Freezing one spin at a time: a lower bound for a 12-site piece of the square lattice in the attractive Hubbard model

The sites, with one orbital each, lie on a square grid:

 1   2       3
 4   5   6   7
     8   9  10
    11  12

The 15 nearest-neighbour bonds are 1–2, 4–5–6–7, 8–9–10, 11–12, 1–4, 2–5, 3–7, 5–8, 6–9, 7–10, 8–11 and 9–12. The Hamiltonian is H = −t Σ hᵢⱼ + U Σ nᵢ↑nᵢ↓, where hᵢⱼ = Σσ (c†ᵢσ cⱼσ + h.c.) hops along a bond. Here t = 1 and U = −4, so energies are in units of t.

We bound E₀, the lowest energy of this finite lattice model with 10 electrons, from below using only 12×12 matrices.

Bounds are rounded outwards (lower ones down, upper ones up), unless marked “about”. Gaps and percentages come from the printed numbers.

The one-electron levels are ±2.827, ±1.948, ±1.593, ±0.656, ±0.491 and 0 (twice), so 10 free electrons close a shell below a gap of 0.491. Minimizing the one-body part and the interaction separately gives about −35.03. From above, the best determinant found gives −26.425 and a Lanczos vector of spin 0 over 627,264 determinants gives E₀ ≤ −27.308, a correlation energy of 0.883.

Every multiplet has a state with five electrons of each spin. Write H = H↑ + H↓, where H↑ has the up spins' one-body terms and half of the interaction. The down electrons don't move in H↑ (a Falicov–Kimball model), so its minimum is found by freezing them on five sites, lowering those by 2, and filling the lowest five levels. H↓ has the same minimum. There are 792 patterns, in 582 symmetry classes, and all were bounded in interval arithmetic in 0.02 s. These are the lowest eight and the highest two. A bond is cut if just one of its ends holds a frozen electron.

frozen on | equivalent patterns | bonds cut | moving electrons there | energy ≥
{1, 5, 7, 9, 11} | 1 | 15 | 4.03 | −14.3802
{1, 3, 5, 9, 11} | 1 | 13 | 3.94 | −14.1259
{2, 4, 7, 9, 11} | 1 | 13 | 4.07 | −14.0551
{1, 5, 7, 9, 12} | 1 | 13 | 3.99 | −14.0418
{2, 5, 7, 9, 11} | 2 | 13 | 4.00 | −14.0233
{1, 3, 5, 10, 11} | 1 | 11 | 3.88 | −13.9659
{1, 5, 7, 8, 9} | 1 | 12 | 3.94 | −13.9517
{2, 4, 7, 8, 12} | 1 | 12 | 4.04 | −13.9497
{1, 2, 10, 11, 12} | 2 | 6 | 3.67 | −12.9673
{1, 2, 6, 9, 12} | 2 | 7 | 3.71 | −12.9253

With {1, 5, 7, 9, 11} frozen, the filled levels are −3.999, −3.190, −2.881, −2.196 and −2.114, and the next is 0.000. No pattern cuts more than its 15 bonds. Before rounding, the filled levels add up to the table's first energy, so E₀ ≥ 2×(−14.3802) = −28.7604. That closes 81% of the distance from −35.03 to the upper bound and leaves 164% of the correlation energy.

Nothing yet makes the frozen and the moving electrons share one density, as the two spins do at Sᶻ = 0 in any multiplet. Adding Σ wᵢ(nᵢ↑ − nᵢ↓) to H↑ and subtracting it from H↓ leaves H unchanged, and keeps the halves mirror images. A moving electron now pays wᵢ and a frozen one −wᵢ. The table gives mean densities per spin and site for the pattern above, each rounded on its own, and tuned values of w, with w₁ = 0.

equivalent sites | frozen | moving | trial state | w
1 | 1 | 0.84 | 0.66 | 0
2, 4 | 0 | 0.13 | 0.21 | 0.36
3 | 0 | 0.11 | 0.30 | 0.77
5 | 1 | 0.78 | 0.65 | −0.1
6 | 0 | 0.16 | 0.26 | 0.12
7 | 1 | 0.78 | 0.61 | 0.07
8 | 0 | 0.17 | 0.28 | 0.09
9 | 1 | 0.79 | 0.64 | −0.15
10 | 0 | 0.13 | 0.25 | 0.37
11 | 1 | 0.84 | 0.64 | −0.14
12 | 0 | 0.15 | 0.28 | 0.07

lowest patterns now | bonds cut | filled levels' sum ≥ | Σw over the pattern | energy ≥
{2, 3, 6, 8, 12} | 11 | −12.6724 | 1.41 | −14.0824
{2, 6, 8, 10, 12} | 12 | −13.0710 | 1.01 | −14.0810
{1, 5, 7, 9, 11} | 15 | −14.4007 | −0.32 | −14.0807
{2, 3, 6, 8, 10} | 11 | −12.3699 | 1.71 | −14.0799
{2, 3, 8, 10, 12} | 10 | −12.4193 | 1.66 | −14.0793
{1, 3, 5, 10, 12} | 11 | −12.9684 | 1.11 | −14.0784

So E₀ ≥ 2×(−14.0824) = −28.1648, and the gap shrinks by 41%, to 97% of the correlation energy. For other U and electron numbers N the same steps give:

U | N | a lowest pattern at w = 0 | bonds cut | E₀ ≥ | with tuned w | E₀ ≤ (determinant)
0.5 | 10 | {2, 4, 8, 10, 12} | 11 | −14.267 | −14.025 | −13.942
2 | 10 | {2, 4, 8, 10, 12} | 11 | −12.440 | −11.886 | −10.781
4 | 10 | {2, 3, 4, 10, 12} | 9 | −10.896 | −10.232 | −8.080
8 | 10 | {2, 3, 4, 10, 12} | 9 | −9.309 | −8.621 | −5.743
16 | 10 | {3, 7, 10, 11, 12} | 4 | −8.414 | −7.813 | −4.949
−4 | 4 | {5, 9} | 8 | −13.362 | −12.818 | −11.849
−4 | 6 | {5, 7, 9} | 11 | −19.014 | −18.394 | −17.030
−4 | 8 | {1, 5, 7, 9} | 13 | −23.908 | −23.346 | −21.730
−4 | 12 | {2, 4, 5, 7, 9, 11} | 13 | −32.358 | −32.358 | −30.024
−4 | 14 | {2, 3, 4, 6, 8, 10, 12} | 15 | −36.761 | −36.165 | −34.425
−4 | 16 | {2, 3, 4, 6, 8, 10, 11, 12} | 13 | −39.908 | −39.346 | −37.730